The saturation field of the spin-(½, 1) Heisenberg two-leg ladder with biquadratic exchange

Each cell n ∈ ℤ has spins aₙ and bₙ of lengths ½ and 1 (ħ = 1), and

H = H₀ − h Sᶻ_total, with H₀ = Σₙ [aₙ·aₙ₊₁ + bₙ·bₙ₊₁ − aₙ·bₙ − 0.5 (bₙ·bₙ₊₁)²].

Bracket h_sat, the least h at which the polarized state is a ground state.

Bounds and percentage ranges are rounded outwards (lower ends down, upper ends up), but values after ≈ are rounded to the nearest. Excesses come from the printed numbers.

The polarized state has ⟨H₀⟩ = 1/4 + 1 − 1/2 − 0.5 × 1 = 0.25 per cell. A magnon (one spin lowered by a step) of momentum k costs an eigenvalue of h + T, where the Hermitian matrix T has

T_aa = cos k, T_bb = −1.5 + 2 cos k, T_ab = −0.5√2.

With u = cos k, det(h + T) = h² + 3uh − 1.5h + 2u² − 1.5u − 0.5. This is h(h + 1.5) at k = 0 and h² − 4.5h + 3 at k = π. Over all k, the largest root in h occurs at k = π. Below it a magnon lowers the energy, so h_sat ≥ h₁ = (9 + √33)/4 ≈ 3.68614.

N magnons that change H₀ by E prove h_sat ≥ −E/N. A site named twice is lowered twice. On Bloch sums of the magnon pairs b₁b₁, b₁b₂, b₁b₃ and b₁b₄ with momentum 0, H₀ changes by [[−5, 3, 0, 0], [3, −2.5, 2, 0], [0, 2, −3, 2], [0, 0, 2, −3]], with lowest level at most −7.3985, so h_sat ≥ 3.6992, above h₁. Each row below limits the span from the first magnon to the last, in sites ordered a₁, b₁, a₂, …, which cramps the larger N.

N | greatest span | states | momentum | mean span | h_sat ≥ | above h₁?
2 | 48 | 97 | 0 | 2.1 | 3.8513 | yes
3 | 24 | 600 | π | 11.1 | 3.7920 | yes
4 | 12 | 644 | 0 | 8.4 | 3.6886 | yes
5 | 8 | 404 | π | 6.5 | 3.1345 | no
6 | 6 | 144 | 0 | 5.4 | 2.4531 | no

The two magnons favour b₁b₁ (41%), b₁b₂ (29%) and b₁b₃ (13%), with the rest spread over other configurations.

From above, H is the sum of the translates of

K = a₁·a₂ + b₁·b₂ − (1/2) [a₁·b₁ + a₂·b₂ + (b₁·b₂)²] − h[(1/2) (aᶻ₁ + aᶻ₂ + bᶻ₁ + bᶻ₂)],

whose polarized state lies below all its states with 1, 2, 3 and 4 magnons beyond h ≈ 3.686, 4.1063, 3.414 and 2.053 respectively (no larger number needs more than the highest of these), so h_sat ≤ 4.107. Longer runs of sites, and added terms that cancel between translates, give these upper bounds:

best cluster tried of each length | equal shares | best terms added | excess over 3.8513 | time
a₁…b₂ | 4.107 | 4.107 | 6.6% | 0.04 s
b₁…b₃ | 4.575 | 4.004 | 4.0% | 0.08 s
b₁…a₄ | 4.602 | 4.001 | 3.9% | 0.1 s
b₁…b₄ | 4.556 | 3.948 | 2.5% | 0.8 s

So 3.8513 ≤ h_sat ≤ 3.948, which exceeds h₁ by 4.4 to 7.2%. The lower bound comes from the row with N = 2 and greatest span 48, and the upper from the row b₁…b₄, by separate certificates that are not printed.

With coupling g on (bₙ·bₙ₊₁)², and 2, 3 and 4 magnons kept within spans of only 32, 16 and 10 sites, which can understate or hide their binding:

g | h₁ | reached at | from 2 to 4 magnons | best upper bound on b₁…a₄
−0.25 | (9 + √33)/4 ≈ 3.6861 | k = π | not needed | 3.6862
−0.75 | (9 + √33)/4 ≈ 3.6861 | k = π | 4.3386 (N = 2) | 4.5505
−1 | (9 + √33)/4 ≈ 3.6861 | k = π | 4.8975 (N = 2) | 5.1266
−1.5 | (9 + √33)/4 ≈ 3.6861 | k = π | 6.0821 (N = 2) | 6.3171
−2 | (9 + √33)/4 ≈ 3.6861 | k = π | 7.2994 (N = 2) | 7.5322